Delsarte–Yudin bounds for 21 pure states on ℂP⁶ with the logarithmic repulsion −ln r

N = 21 pure states of a system with 7 levels act as classical particles. Unit vectors x and y have the distance r = √(1 − |⟨x,y⟩|²). The energy E sums −ln r over all 210 pairs, and E₀ is its minimum.

Bounds are rounded outwards (lower ones down, upper ones up). Gaps come from the printed bounds.

With t = |⟨x,y⟩|², a pair has f(t) = −½ ln(1 − t). The zonal polynomials of ℂP⁶ are P₁ = (7t − 1)/6, P₂ = (36t² − 16t + 1)/21, P₃ = (165t³ − 135t² + 27t − 1)/56, P₄ = (715t⁴ − 880t³ + 330t² − 40t + 1)/126, … By the addition theorem, each structure factor S_k = 1 + (2/21) Σ_pairs P_k(t) is a sum of squares. For h = Σ c_k P_k,
E = 220.5 c₀ − 10.5 h(1) + Σ_pairs (f − h) + 10.5 Σ_(k≥1) c_k S_k,
so E₀ ≥ 220.5 c₀ − 10.5 h(1) if h ≤ f and c₁, c₂, … ≥ 0.

Where should h touch f? The uniform moments are ⟨t^j⟩ = 1/7, 1/28, … If S₁ to S_m vanished, a particle's 20 partners would have Σ t^j = 21⟨t^j⟩ − 1 = 2, −1/4, … up to j = m. Rule m, the Gauss or Radau quadrature for these sums, puts w partners at each root t of a polynomial. As f's derivatives are nonnegative, its Hermite interpolant there is an h ≤ f. Each has c_k ≥ 0, and proves E₀ ≥ 10.5 Σ w f. The last column is the rule's own 1 + Σ w P_(m+1)(t), which no real configuration can make negative. All entries are calculated from the unrounded t and w.
m | polynomial | t (w) | f(t) | lower bound | S_(m+1)
1 | 10t − 1 | 1/10 (20) | 0.05268 | 11.062854 | 0.77
At m = 2, the rule has a root outside (0, 1). Rule 1 has S₃ = 1.2, S₄ = 0.92, S₅ = 1.0, S₆ = 1.0, S₇ = 0.99, and nothing negative up to k = 12, so by duality those degrees add nothing.

The tangent at t = 0.1 is, to 8 decimals,
h = 0.05268026 + 0.55555556(t − 0.1)
= −0.0028753 + 0.55555556t
= 0.07648978 + 0.47619048 P₁.
Here f − h = (t − 0.1)² f⁽²⁾(ξ)/2 ≥ 0, h(1) = 0.55268026 and E₀ ≥ 11.06285.

The best of 1000 numerical descents has, numerically, 21 inequivalent sites, with t from 0.092 to 0.109. Its verified energy gives 11.062854 ≤ E₀ ≤ 11.063697. Random positions average 17.500, so the correlation energy (the amount that the upper bound saves) is 6.436. Relative to the correlation energy, the gap is 0.013% at degree 1.

Of the remaining gap of 0.000843, Σ (f − h) supplies 96.2% (all shares are uncertified, and from unrounded values). Here the trial's pairs are assigned to the relaxed optimum's nearest shell in t:
r | partners, relaxed | partners, trial | share of gap
0.949 | 20.0 | 20 | 96.2%
The S_k supply 3.8%. Forbidding P_k at degree 1 adds the last column to the relative gap. A 0 means zero within the solvers' tolerance.
k | c_k | relaxed S_k | trial S_k | share of gap | loss
1 | 0.476 | 0 | 6.4×10⁻⁶ | 3.8% | 172%

No slack term can exceed the gap, so a ground state has every r in [0.92, 0.98] (by interval bounds on the last f − h; the trial's least is 0.944) and S₁ ≤ 0.000843/(10.5c₁) ≤ 0.00017.